The first electron miniband of a GaAs/AlGaAs superlattice with seven layers in 20 nm

At zero in-plane momentum, an electron's envelope u(z) has H = −(d/dz) p (d/dz) + V, with p = (38.1/m) meV nm² for a relative mass m. These model layers repeat without end:

layer | material | d (nm) | V (meV) | m
1 | Al0.4Ga0.6As | 1.5 | 330 | 0.1
2 | GaAs | 4 | 0 | 0.067
3 | Al0.4Ga0.6As | 2.5 | 330 | 0.1
4 | GaAs | 4 | 0 | 0.067
5 | Al0.1Ga0.9As | 1.5 | 85 | 0.075
6 | Al0.4Ga0.6As | 2.5 | 330 | 0.1
7 | GaAs | 4 | 0 | 0.067

Enclose miniband 1 for all Bloch vectors, in meV.

All bounds are rounded outwards (lower ones down, upper ones up). Widths, gaps and percentages come from the printed bounds.

A free (Neumann) cut lets u jump, so it can only lower the levels. A hard (Dirichlet) one forces u = 0, and can only raise them. Neither leaves any dependence on the Bloch vector. Cutting all seven interfaces leaves boxes with levels V + p(jπ/d)², from j = 0 if free and j = 1 if hard. Here p ≈ 381, 569, 381, 569, 508, 381, 569 and pπ²/d² ≈ 1671, 351, 602, 351, 2228, 602, 351. Rounded outwards, the free levels start 0, 0 and the hard ones 351, 351.

Cutting through the middles of layers 1, 3 and 6 leaves three wells.

between layers | lowest free levels ≥ | lowest hard levels ≤
1 and 3 | 80.1 | 144.5
3 and 6 | 76.7, 269.5 | 98.1, 378.1
6 and 1 | 80.1 | 144.5

Sorted, these put miniband 1 in [76.7, 98.1] and miniband 2 above 80.1, which doesn't separate them.

Each level is certified by a count. A layer's solution with end values u and w gives ⟨H − E⟩ = a(u² + w²) − 2buw, where q = √(|E − V|/p), a = pq cot qd and b = pq/sin qd (hyperbolic if E < V). Adding these forms gives an exact Schur complement, a cyclic matrix in which neighbouring interfaces couple by −b (the last by +b if u is antiperiodic). So the levels below E number Σ ⌊qd/π⌋, over layers with E > V, plus that matrix's negative pivots (Wittrick–Williams).

By Floquet theory the bottom of miniband 1 is the first periodic level. At E = 78.5, with p and q unrounded in the later columns:

layer | E − V | q | qd | a | b
1 | −251.5 | 0.8125 | 1.219 | 368.83 | 200.54
2 | 78.5 | 0.3715 | 1.486 | 17.92 | 212.04
3 | −251.5 | 0.8125 | 2.031 | 320.39 | 82.64
4 | 78.5 | 0.3715 | 1.486 | 17.92 | 212.04
5 | −6.5 | 0.1131 | 0.170 | 341.91 | 337.05
6 | −251.5 | 0.8125 | 2.031 | 320.39 | 82.64
7 | 78.5 | 0.3715 | 1.486 | 17.92 | 212.04

From the interface before layer 1, the diagonal is 386.75, 386.75, 338.31, 338.31, 359.83, 662.30, 338.31 and the corner entry −212.04. These rounded entries have pivots 387, 283, 179, 300, 210, 122, 3.1, of the same signs as the exact ones, so the count is 0 + 0 = 0 and the bottom is above 78.5.

The top of miniband 1 is the first antiperiodic level. At E = 83.9:

layer | E − V | q | qd | a | b
1 | −246.1 | 0.8037 | 1.206 | 366.57 | 201.52
2 | 83.9 | 0.3841 | 1.536 | 7.51 | 218.56
3 | −246.1 | 0.8037 | 2.009 | 317.42 | 83.62
4 | 83.9 | 0.3841 | 1.536 | 7.51 | 218.56
5 | −1.1 | 0.0465 | 0.070 | 339.22 | 338.39
6 | −246.1 | 0.8037 | 2.009 | 317.42 | 83.62
7 | 83.9 | 0.3841 | 1.536 | 7.51 | 218.56

From the interface before layer 1, the diagonal is 374.08, 374.08, 324.93, 324.93, 346.73, 656.64, 324.93 and the corner entry 218.56. These rounded entries have pivots 374, 266, 145, 277, 174, −1.1, 62.2, of the same signs as the exact ones, so the count is 0 + 1 = 1 and the top is below 83.9.

Bisecting on the same count gives the levels for each choice of cut:

cut at | bottom ≥ | top ≤ | excess over the last row's width | time
every interface | 0 | 351 | 6523% | –
every barrier | 76.7 | 98.1 | 304% | 0.2 s
middle of layer 1 only | 78.49 | 84.34 | 10% | 0.1 s on average
middle of layer 2 only | 77.92 | 85.04 | 34% | –
middle of layer 3 only | 77.90 | 87.47 | 81% | –
middle of layer 4 only | 70.4 | 87.2 | 217% | –
middle of layer 5 only | 52.0 | 86.9 | 558% | –
middle of layer 6 only | 78.56 | 84.44 | 11% | –
middle of layer 7 only | 77.22 | 83.95 | 27% | –
no cut | 78.57 | 83.87 | – | 90 ms

The free cut in layer 3 loses about 0.67 at the bottom. Adding γu² just after it and subtracting γu² just before it changes nothing in the uncut crystal, but makes the bound 78.40 at γ = 24, 78.57 at γ = 47 and 77.64 at γ = 95 meV nm. These γ are chosen from the uncut crystal's edge state, as about half, once and twice its p(du/dz)/u ≈ 47.4 there.

With no cut, the bottom is also at most 78.58 and the top at least 83.86, so the width lies in [5.28, 5.30]. Miniband 2 starts in [87.67, 87.68], so the gap above lies in [3.80, 3.82].